Moment hierarchy for the spin-1 Heisenberg model on a six-coordinated trigonal net, J = (1, 1)

Spins 1 sit on an infinite six-coordinated trigonal net. Its 3D cell has three sites (A1 to A3), and A1(1,0,0) is A1 shifted by (1,0,0) cells. Each cell's nine bonds form two symmetry classes:
class 1, J₁ = 1: A1–A1(1,0,0), A2–A2(0,1,0), A3–A3(0,0,1) (making chains)
class 2, J₂ = 1: A1–A2, A1–A2(−1,0,1), A1–A3(0,1,0), A1–A3(0,0,1), A2–A3, A2–A3(1,1,0) (making a connected net)
H = Σ J Sᵢ·Sⱼ counts each bond once, with ħ = 1. Bound the ground-state energy per site, e.

Bounds and proved ranges are rounded outwards (lower ends down, upper ends up), and a tiny safety margin can shift even round values. Gaps and percentages come from the printed numbers.

Let c₁, c₂ be the means of ⟨S·S⟩ over each class. Then e = c₁ + 2c₂. Squares give a first bound. Their four-spin terms cancel by S×S = iS, and an unbonded pair is given its extreme S·S.
Let S be A1's spin, and L₁ the sum over A1(1,0,0), A1(−1,0,0) and L₂ the sum over A2, A2(−1,0,1), A3(0,1,0), A3(0,0,1). For U = −7S − L₁ − L₂ + iS×(L₁ + L₂) and V = 7 + S·(L₁ + L₂),
  0 ≤ U†·U + V² = 147 + 39S·L₁ + 39S·L₂ + 3L₁² + 6L₁·L₂ + 3L₂².
On average S·L₁ = 2c₁, S·L₂ = 4c₂, L₁² ≤ 6, L₁·L₂ ≤ 8 and L₂² ≤ 20, so 78c₁ + 156c₂ ≥ −273.
Multiplying by 1/78 gives e ≥ −3.5000.

Any state bounds e from above. These repeat a unit along the given cell vectors, perhaps with commuting or disjoint gates on top, so that interval arithmetic can evaluate them on the infinite lattice.
optimized unit | repeated by | e ≤
six unentangled spins | (1,1,0) (1,0,−1) (0,1,−1) | −3 + 10⁻⁶
six spins with 18 commuting gates exp(−iθSᶻSᶻ), one a bond, in local axes | (1,1,0) (1,0,−1) (0,1,−1) | −3.2601
one 10-site and one 8-site cluster | (1,1,−2) (1,0,1) (0,2,0) | −3.1238
one 10-site and one 8-site cluster joined by six 3-site gates | (1,1,−2) (1,0,1) (0,2,0) | −3.1888

The matrix ⟨P†Q⟩ over any list of operators is positive semidefinite in every state. A ground state averaged over symmetries keeps its energy, so entries can be equated under translations and 6 point operations, and many vanish or coincide by spin symmetries and time reversal. Optimizing over the remaining entries, or moments, is a semidefinite program, whose dual certificate is verified in interval arithmetic. The list is centred on A1, with 1 included, and reach is the sum of an operator's sites' distances from the centre, in bonds. For example, with A1, A1(1,0,0), A2 as sites 0 to 2, the matrix's real part, summed over components, includes
P \ Q | S₀ | S₁ | S₂ | iS₀×S₁ | iS₀×S₂
S₀ | 2 | c₁ | c₂ | −c₁ | −c₂
S₁ | c₁ | 2 | ⟨S₁·S₂⟩ | c₁ | 0
S₂ | c₂ | ⟨S₁·S₂⟩ | 2 | 0 | c₂
iS₀×S₁ | −c₁ | c₁ | 0 | 4 − c₁ − ⟨(S₀·S₁)²⟩ | 2⟨S₁·S₂⟩ − Re⟨(S₀·S₁)(S₀·S₂)⟩
iS₀×S₂ | −c₂ | 0 | c₂ | 2⟨S₁·S₂⟩ − Re⟨(S₀·S₁)(S₀·S₂)⟩ | 4 − c₂ − ⟨(S₀·S₂)²⟩

rung | operators added (how many) | moments | e ≥ | relative gap to −3.2601 | uncertified c₁, c₂ | seconds
1 | Sᵢ to reach 1 (7) | 9 | −6.0001 | 84% | −2.00, −2.00 | <0.1
2 | Sᵢ to reach 2 (29) | 68 | −6.0001 | 84% | −2.00, −2.00 | <0.1
3 | Sᵢ·Sⱼ on bonds to reach 3 (36) | 238 | −6.0001 | 84% | −2.00, −2.00 | <0.1
4 | Sᵢ×Sⱼ on bonds to reach 1 (6) | 238 | −3.5353 | 8.4% | −1.18, −1.18 | <0.1
5 | rank-2 SᵢSⱼ on bonds to reach 1 (6) | 238 | −3.5353 | 8.4% | −1.18, −1.18 | <0.1
6 | products of spins two steps apart to reach 2 (111) | 1217 | −3.3919 | 4.0% | −1.13, −1.13 | 1
7 | three-spin products to reach 2 (60) | 1364 | −3.3837 | 3.8% | −1.12, −1.13 | 2
8 | Sᵢ to reach 3 (89); Sᵢ×Sⱼ on bonds to reach 3 (36); rank-2 SᵢSⱼ on bonds to reach 3 (36) | 3112 | −3.3391 | 2.4% | −1.11, −1.11 | 10
Rank 2 is the symmetric traceless part of the tensor product, and pairs two steps apart get all three products. Three-spin products live on connected triples, as Sᵢ(Sⱼ·Sₖ) and Sᵢ·(Sⱼ×Sₖ). The levels of a six-arm star require 2c₁ + 4c₂ ≥ −7, but rungs 1, 2, 3, 4 and 5 have −12.00, −12.00, −12.00, −7.08 and −7.08. Rung 6 has −6.78. Here and below, a list inherits the bound of any list that it contains, where that is higher than its own solve gave.

Starting from rung 7's −3.3837, each group of operators is either dropped or extended by one shell, and the extensions' gains were used to choose rung 8:
operators | e ≥ if dropped | next reach (how many) | moments | e ≥ if extended
Sᵢ | −3.5221 | 3 (89) | 2634 | −3.3470
Sᵢ·Sⱼ on bonds | −3.3961 | 5 (138) | 3192 | −3.3836
Sᵢ×Sⱼ on bonds | −3.4356 | 3 (36) | 2262 | −3.3504
rank-2 SᵢSⱼ on bonds | −3.3837 | 3 (36) | 2262 | −3.3837
products of spins two steps apart | −3.5001 | not run | – | –
three-spin products | −3.3919 | not run | – | –
Dropping Sᵢ costs most, 0.1384 or 112% of that rung's gap. Of the extensions that were run, that of Sᵢ gains most, 0.0367 or 30% of that rung's gap. Adding Sᵢ×Sⱼ on bonds gained 2.4648 at first, but only 0.0519 of that is lost by dropping them now.

Rung 8 raises the −3.5000 worked out above to −3.3391, with a separate certificate that isn't printed. So −3.3391 ≤ e ≤ −3.2601, which is 0.2601 to 0.3391 below the unentangled state's −3. Quantum Monte Carlo on 1536 sites at temperature 1/20 gives an uncertified −3.2922 ± 0.0006, 59% of the way from the lower bound to the upper. Minimizing and maximizing a mean under rung 7 and e ≤ −3.2601 bounds it too.
symmetry-averaged mean | rung 8, uncertified | best trial state | proved range
c₁ | −1.110 | −1.087 | −1.293 to −0.884
c₂ | −1.115 | −1.087 | −1.188 to −0.983
S·S on A1–A3 (2 steps) | 0.938 | not run | ≥ 0.725
S·S on A1–A2(0,1,0) (2 steps) | 0.938 | not run | ≥ 0.710
S·S on A1–A1(0,1,0) (3 steps) | −0.930 | not run | −1.328 to −0.301
S·S on A1–A1(0,0,1) (3 steps) | −0.929 | not run | −1.307 to −0.337
S·S on A1–A1(1,1,0) (4 steps) | 0.939 | not run | not run

At other values of the spin S, rung 7 and a state with commuting gates, its repeating unit and angles chosen afresh for each row, give these bounds, beside the rung's uncertified means, all divided by S²:
S | e/S² ≥ | e/S² ≤ | relative gap | c₁ | c₂ | S·S on A1–A3
1/2 | −3.8219 | −3.5393 | 8.0% | −1.27 | −1.28 | 0.90
3/2 | −3.2457 | −3.1712 | 2.3% | −1.08 | −1.08 | 0.96
2 | −3.1798 | −3.1275 | 1.7% | −1.06 | −1.06 | 0.97
5/2 | −3.1414 | −3.1016 | 1.3% | −1.05 | −1.05 | 0.98
3 | −3.1164 | −3.0844 | 1.0% | −1.04 | −1.04 | 0.98